The ground-state spin of Fe₆ as a triangle with a dangling site on each vertex

All 6 sites are Fe³⁺ (s = 5/2). H = Σ J Sᵢ·Sⱼ over 6 bonds (model values, cm⁻¹):
J = 30 on 1–2, 1–3, 2–3
J = 20 on 1–4, 2–5, 3–6
Without diagonalizing, which total spin from 0 to 15 has the least energy E(S)? M is the total Sᶻ.

Bounds are rounded outwards (lower ones down, upper ones up). Differences and the percentage come from the printed bounds.

Lieb–Mattis fails on the loop 1–2–3–1, with its 3 antiferromagnetic bonds. A best collinear state turns 2, 3, 4 down and frustrates 2–3, for an energy −937.5 + 2×187.5 = −562.5 and |M| = 0.

S(A) sums the spins on the sites A, and a ⊗ b → c gives the sizes of two spins and of their sum. In a coupled state Sᵢ acts as gᵢS(A) (projection theorem), with g = 1 at first. Joining A to B adds the energy K times the product S(A)·S(B), where K = Σ J gᵢgⱼ over the bonds between them:
  Align S(2,4) to 5: g = 1/2.
  S(2,4) with S₅, 5 ⊗ 5/2 → 5/2: product (8.75 − 30 − 8.75)/2 = −15, K = 20×(1/2) = 10, energy −150; g scales by (30 − 15)/8.75 = 12/7 and −5/7.
  S₁ with S(2,4,5), 5/2 ⊗ 5/2 → 1: product (2 − 8.75 − 8.75)/2 = −7.75, K = 30×(6/7) + 20×(6/7) = 300/7, energy −2325/7; g scales by 1/2 and 1/2.
  S(1,2,4,5) with S₆, 1 ⊗ 5/2 → 7/2: product (15.75 − 2 − 8.75)/2 = 2.5, K = 0, energy 0; g scales by (2 + 2.5)/15.75 = 2/7 and 5/7.
  S(1,2,4,5,6) with S₃, 7/2 ⊗ 5/2 → 1: product (2 − 15.75 − 8.75)/2 = −11.25, K = 30×(1/7) + 30×(6/49) + 20×(5/7) = 1090/49, energy −24525/98.
So min E ≤ −150 − 2325/7 − 24525/98 = −71775/98, with S = 1. A matrix-product state certifies E(0) ≤ −792.88. Any sector with a lower bound above that is out.

Split H − 40M into solvable pieces, whose minima add up to a lower bound. M′ is a piece's own M:
  20 S₁·S₄ − 40M′ is least at 5/2 ⊗ 5/2 → 1: 20×(−7.75) − 40×1 = −195; likewise S₂·S₅ and S₃·S₆
  15 S(1,2,3)² is least at spin 1/2: 15×0.75 = 11.25
The pieces' fields total 40 on every site. Subtract the squares' s(s+1) terms, 393.75. The sum is −3×195 + 11.25 − 393.75 = −967.5, so at M = S, E(S) ≥ −967.5 + 40S. That reaches −792.88 at S ≈ 4.37, and excludes S ≥ 5.

A moment bound minimizes ⟨H⟩ requiring only ⟨O†O⟩ ≥ 0 for spin polynomials O of a given degree (at degree 3, scalars and vectors on connected sites), and that S² acts as S(S+1) in the moments used. Optimality adds two facts about a sector's lowest state: ⟨[H, Sᵢ·Sⱼ×Sₖ]⟩ = 0, and ⟨[O, [H, O]]⟩ ≥ 0 for O = Σ c Sᵢ·Sⱼ. Certified bounds on E(S) (costs are for S = 0), with a dash where one wasn't run:
S | multiplets | degree 1 (4 moments, <0.1 s) ≥ | degree 2 (30, <0.1 s) ≥ | + optimality (30, <0.1 s) ≥ | + degree 3 (71, 0.1 s) ≥ | trial ≤
0 | 111 | −918.76 | −808.47 | −803.36 | −793.63 | −792.88
1 | 315 | −912.05 | −802.45 | −797.47 | −787.97 | −782.51
2 | 475 | −898.37 | −789.32 | – | – | –
3 | 575 | −877.17 | −768.66 | – | – | –
4 | 609 | −847.55 | −739.34 | – | – | –
The spins not listed are already excluded.

Degree 1 removes none; degree 2 removes S = 2, 3 and 4; optimality removes none; degree 3 removes S = 1. E(0) is enclosed to 0.75 cm⁻¹ (0.095% of 792.88). So the ground state has S = 0, as the collinear state suggests. The lowest level of another spin lies between −789.32 + 792.88 = 3.56 and −782.51 + 793.63 = 11.12 cm⁻¹ higher.

Uncertified, symmetrized ⟨Sᵢ·Sⱼ⟩ at S = 0 in the last relaxation (trial state in brackets), for one bond of each symmetry class: −3.60 (−3.60) on 1–2, −7.82 (−7.81) on 1–4.